Lower bounds from spin-reflection positivity for a C₁₂H₁₀ hydrocarbon with one square and one hexagon in the Pariser–Parr–Pople model

The molecule is C₁₂H₁₀, with the SMILES C=CC1=CC2=C(C=C2)C(=C)C1=C. Its 12 carbons, numbered in that order, have one π orbital each, and the 13 bonds are 1–2–…–8, 9–10, 11–12, 3–11, 5–8, 6–9 and 9–11. The Hamiltonian is H = −Σ tᵢⱼhᵢⱼ + U Σ nᵢ↑nᵢ↓ + Σ Vᵢⱼ(nᵢ − 1)(nⱼ − 1), where hᵢⱼ = Σσ (c†ᵢσ cⱼσ + h.c.) hops along a bond. The hopping tᵢⱼ is 2.6 eV on 1–2, 3–4, 9–10 and 11–12, 2.2 eV on 2–3, 3–11, 4–5, 6–9 and 9–11, and 2.4 eV on the other bonds, with U = 11.26 eV. The geometry is idealized as flat, with bonds of 1.4 Å, regular rings, radial bonds from the rings and 120° angles in the chains; 1–2–3–11 is trans. The last sum has each pair of atoms once. At r Å apart, Vᵢⱼ is Ohno's form U/√(1 + (Ur/14.4)²) rounded to 0.01 eV, which at the shortest distances gives 7.59 eV at 1.40 Å, 6.11 eV at 1.98 Å and 5.25 eV at 2.425 Å.

E(M) is the lowest energy of this finite lattice model with 12 π electrons and Sᶻ = M, that is, with total spin at least M. We certify these energies and the spin gap.

Bounds are rounded outwards (lower ones down, upper ones up), unless marked ≈. Differences and percentages come from the printed numbers.

Atoms 1, 3, 5, 7, 9 and 12 form one sublattice, against six in the other, and we start from half the difference, M = 0. Exchange particles and holes for the down spins, with a sign on one sublattice. A state becomes a 924×924 matrix W, indexed by the occupations a of six up electrons and b of six down holes. H acts as L(W) = TW + WT + D∘W, where T is the spinless hopping, ∘ multiplies entries, and D(a, b) = ½Σᵢⱼ Vᵢⱼ(aᵢ − bᵢ)(aⱼ − bⱼ) with Vᵢᵢ = 11.26 eV. Moving one electron from atom 1 to 2 costs D = 11.26 − 7.59 = 3.67 eV. The matrix V has no eigenvalue below 1.54 eV, so the cross term −a·Vb is minus a Gram matrix.

Replacing a Hermitian W by |W| can't raise that term and changes no other, so some lowest state has W₀ ⪰ 0 (Lieb). If W ≻ 0 and L(W) ⪰ eW, then E(0) tr(W₀W) = tr(W₀L(W)) ≥ e tr(W₀W). This matrix form of Barta's bound needs only 924×924 factorizations for 853,776 amplitudes. The Hückel levels are ±5.792, ±4.418, ±3.645, ±2.291, ±1.636 and 0 (twice) eV. W = 1 has L(W) = 2T, so the lowest six give e ≈ 2×(−17.782) = −35.564 eV. The best determinant found gives −24.25530 eV and a converged Lanczos vector −25.75502 eV. Errors below are measured from the latter, as shares of the correlation energy between the two, 1.49972 eV.

The matrix exp(−βT) is a projected spin-density-wave state, and multiplying its entries by exp(−gD), a Jastrow factor, keeps it positive (β and g are in 1/eV). With tr W² = 1 and δ = 10⁻⁷ added to the diagonal, the largest e and the Rayleigh quotient bracket E(0) (a dash is below −100):

β | g = 0 | g = 0.02 | g = 0.05 | g = 0.07 | g = 0.1
0.3 | [−40, −23.5] | [−28.7, −23.2] | [−27.6, −22.6] | [−27.9, −22.1] | [−28.5, −21.1]
0.5 | [–, −24.4] | [−75, −24.83] | [−29.6, −24.97] | [−26.8, −24.84] | [−27.6, −24.3]
0.7 | [–, −24.2] | [–, −24.84] | [−44, −25.33] | [−29.2, −25.42] | [−27.9, −25.25]
1.5 | [–, −23.4] | [–, −24.2] | [−71, −25.12] | [−51, −25.41] | [−41, −25.51]
3 | [–, −23.1] | [–, −24.0] | [–, −24.97] | [–, −25.30] | [−92, −25.45]
10 | [–, −23.1] | [–, −24.0] | [–, −24.96] | [–, −25.29] | [–, −25.44]

The best lower bound here, at β = 0.5 and g = 0.07, errs by 70%, and the best upper bound, at β = 1.5 and g = 0.1, by 16%. The latter state's own lower bound is worse than that of W = 1. Lanczos vectors grown from W = 1 needn't be positive, so δ is tuned for their lower bounds.

steps | least eigenvalue of W | δ | E(0) ≥ | error | E(0) ≤ | error
4 | −0.03 | 0.1 | −30.64 | 326% | −20.672 | 339%
8 | −0.007 | 0.03 | −27.33 | 105% | −25.193 | 37%
12 | −0.009 | 0.1 | −28.96 | 214% | −25.692 | 4.2%
16 | −9×10⁻⁴ | 0.01 | −27.87 | 141% | −25.7484 | 0.44%
24 | −10⁻⁴ | 0.001 | −26.23 | 32% | −25.75478 | 0.016%
32 | −4×10⁻⁵ | 3×10⁻⁴ | −25.89 | 9.0% | −25.75500 | 0.0013%

After 106 Lanczos steps, W's eigenvalues begin 0.689, 0.601, 0.168, 0.142 and 0.121. With δ = 10⁻⁹ it proves −25.75503 ≤ E(0) ≤ −25.75502 eV, in 16 s. Other sectors go the same way.

M | size of W | free electrons | E(M) ≥ | E(M) ≤ | E(M) − E(M − 1)
0 | 924 | −35.564 | −25.7551 | −25.7550 | –
1 | 792 | −35.564 | −25.4711 | −25.4710 | [0.2839, 0.2841]
2 | 495 | −32.292 | −23.0100 | −23.0099 | [2.4610, 2.4612]
3 | 220 | −27.710 | −19.6424 | −19.6423 | [3.3675, 3.3677]
4 | 66 | −20.420 | −14.3897 | −14.3895 | [5.2526, 5.2529]
5 | 12 | −11.584 | −7.8849 | −7.8848 | [6.5046, 6.5049]
6 | 1 | 0.000 | 0.0000 | 0.0000 | [7.8848, 7.8849]

So the ground state is a singlet, and the lowest state of higher spin is 0.2839 to 0.2841 eV above it, against 0.000 eV for free electrons.